Certifying the spin gap of an open chain of 6 sites in the attractive Hubbard model

The six sites have one orbital each, and the five bonds are 1–2–3–4–5–6. The Hamiltonian is H = −t Σ hᵢⱼ + Σ εᵢnᵢ + U Σ nᵢ↑nᵢ↓, where hᵢⱼ = Σσ (c†ᵢσ cⱼσ + h.c.) hops along a bond. Here t = 1 and U = −2, so energies are in units of t. The site energy εᵢ is −3 on sites 3 and 4, and 0 elsewhere.

For five electrons in this finite lattice model, E(S) is the lowest energy with total spin S. Which spin lies lowest, and by how much?

Bounds are rounded outwards (lower ones down, upper ones up). Gaps and percentages come from the rounded numbers.

The one-electron levels are −4.249, −2.481, −0.854, −0.689, 1.103 and 1.170, so five free electrons leave an open shell, with one in the orbital at −0.854. Site by site, the frontier orbital is (0.53, 0.45, −0.14, −0.14, 0.45, 0.53) at −0.854.

S | multiplets | free electrons | E(S) ≤ (numerical eigenvector)
1/2 | 210 | −14.31 | −17.826
3/2 | 84 | −12.52 | −14.424
5/2 | 6 | −7.17 | −7.170

The trial states suggest Δ = E(3/2) − E(1/2) ≈ 3.402, but a positive lower bound on Δ needs a lower bound on E(3/2) above −17.826. We minimize ⟨H⟩ over moments for which ⟨A†B⟩ is a positive semidefinite matrix, and verify the dual solution in interval arithmetic. The sector enters as ⟨A†Z⟩ = 0 for Z = Σnᵢ − 5 and the total Sᶻ − S and S⁺, which annihilate a multiplet's top state. Moments are averaged over the symmetry (1↔6, 2↔5, 3↔4). Rung 0 draws A and B from 1, cᵢσ, nᵢ, nᵢ↑nᵢ↓, cᵢ↑cᵢ↓ and the spins Sᵢ, and each later rung adds a family, all together with adjoints, spin-rotated images and i ↔ j.

rung | added | moments | seconds | E(1/2) ≥ | E(3/2) ≥ | Δ ≥ | Δ ≤
0 | – | 117 and 117 | 0.07 | −18.315 | −14.523 | 3.303 | 3.891
1 | nᵢ↓cᵢ↑ on the 6 sites | 165 and 165 | 0.09 | −17.888 | −14.433 | 3.393 | 3.464
2 | c†ⱼ↓cᵢ↑cᵢ↓ on the 5 bonds | 281 and 281 | 0.2 | −17.849 | −14.430 | 3.396 | 3.425

Rung 0 is the first to prove Δ > 0, and the last bracket is 0.85% as wide as the expected gap. For the other spins, a certified diagonalization gives E(5/2) ≥ −7.171. So the ground state is a doublet, and these bounds put every other spin at least 3.396 higher. Here the sectors are small enough for verified Cholesky factorizations of H − E. With the numerical eigenvectors they give −17.8268 ≤ E(1/2) ≤ −17.8267 and −14.4248 ≤ E(3/2) ≤ −14.4247, so 3.4019 ≤ Δ ≤ 3.4021. The differences of each rung's two lower bounds, 3.455 and 3.419 from rung 1 on, are only estimates. At rung 2, a rotation-invariant mixture with only ⟨S²⟩ ≥ 15/4 has 148 moments and gives E(3/2) ≥ −18.374, a loss of 3.944. Keeping Sᶻ = 3/2 but dropping the condition on S⁺ gives −14.430, with no loss at these digits.

Some uncertified moments at rung 2, beside the symmetry-averaged trial states', are:

moment | S = 1/2, optimum | S = 1/2, trial | S = 3/2, optimum | S = 3/2, trial
⟨Sᶻ₁⟩ | 0.123 | 0.126 | 0.277 | 0.277
⟨Sᶻ₂⟩ | 0.109 | 0.111 | 0.225 | 0.225
⟨Sᶻ₃⟩ | 0.018 | 0.014 | 0.248 | 0.248
⟨h₁₂⟩ | 0.559 | 0.542 | 0.976 | 0.978
⟨h₂₃⟩ | 0.802 | 0.789 | 0.425 | 0.420
⟨h₃₄⟩ | 0.151 | 0.125 | 0.973 | 0.975
electrons per orbital at −2.481 | 1.924 | 1.923 | 1.001 | 0.999
electrons per orbital at −0.854 | 0.956 | 0.999 | 0.999 | 1.001
electrons per orbital at −0.689 | 0.111 | 0.068 | 0.997 | 0.998
electrons per orbital at 1.103 | 0.006 | 0.006 | 0.002 | 0.002
electrons per orbital at 1.170 | 0.009 | 0.011 | 0.005 | 0.004

For other values of U the first rungs give these lower bounds on Δ.

U | E(1/2) ≤ | E(3/2) ≤ | difference | rung 1 | rung 2
−8 | −29.436 | −20.316 | 9.120 | 9.080 | 9.093
1 | −12.820 | −11.606 | 1.214 | 1.208 | 1.210
2 | −11.601 | −10.738 | 0.863 | 0.827 | 0.842
4 | −9.915 | −9.315 | 0.600 | 0.319 | 0.450
8 | −8.541 | −8.142 | 0.399 | −0.314 | −0.071
16 | −7.849 | −7.634 | 0.215 | −0.701 | −0.544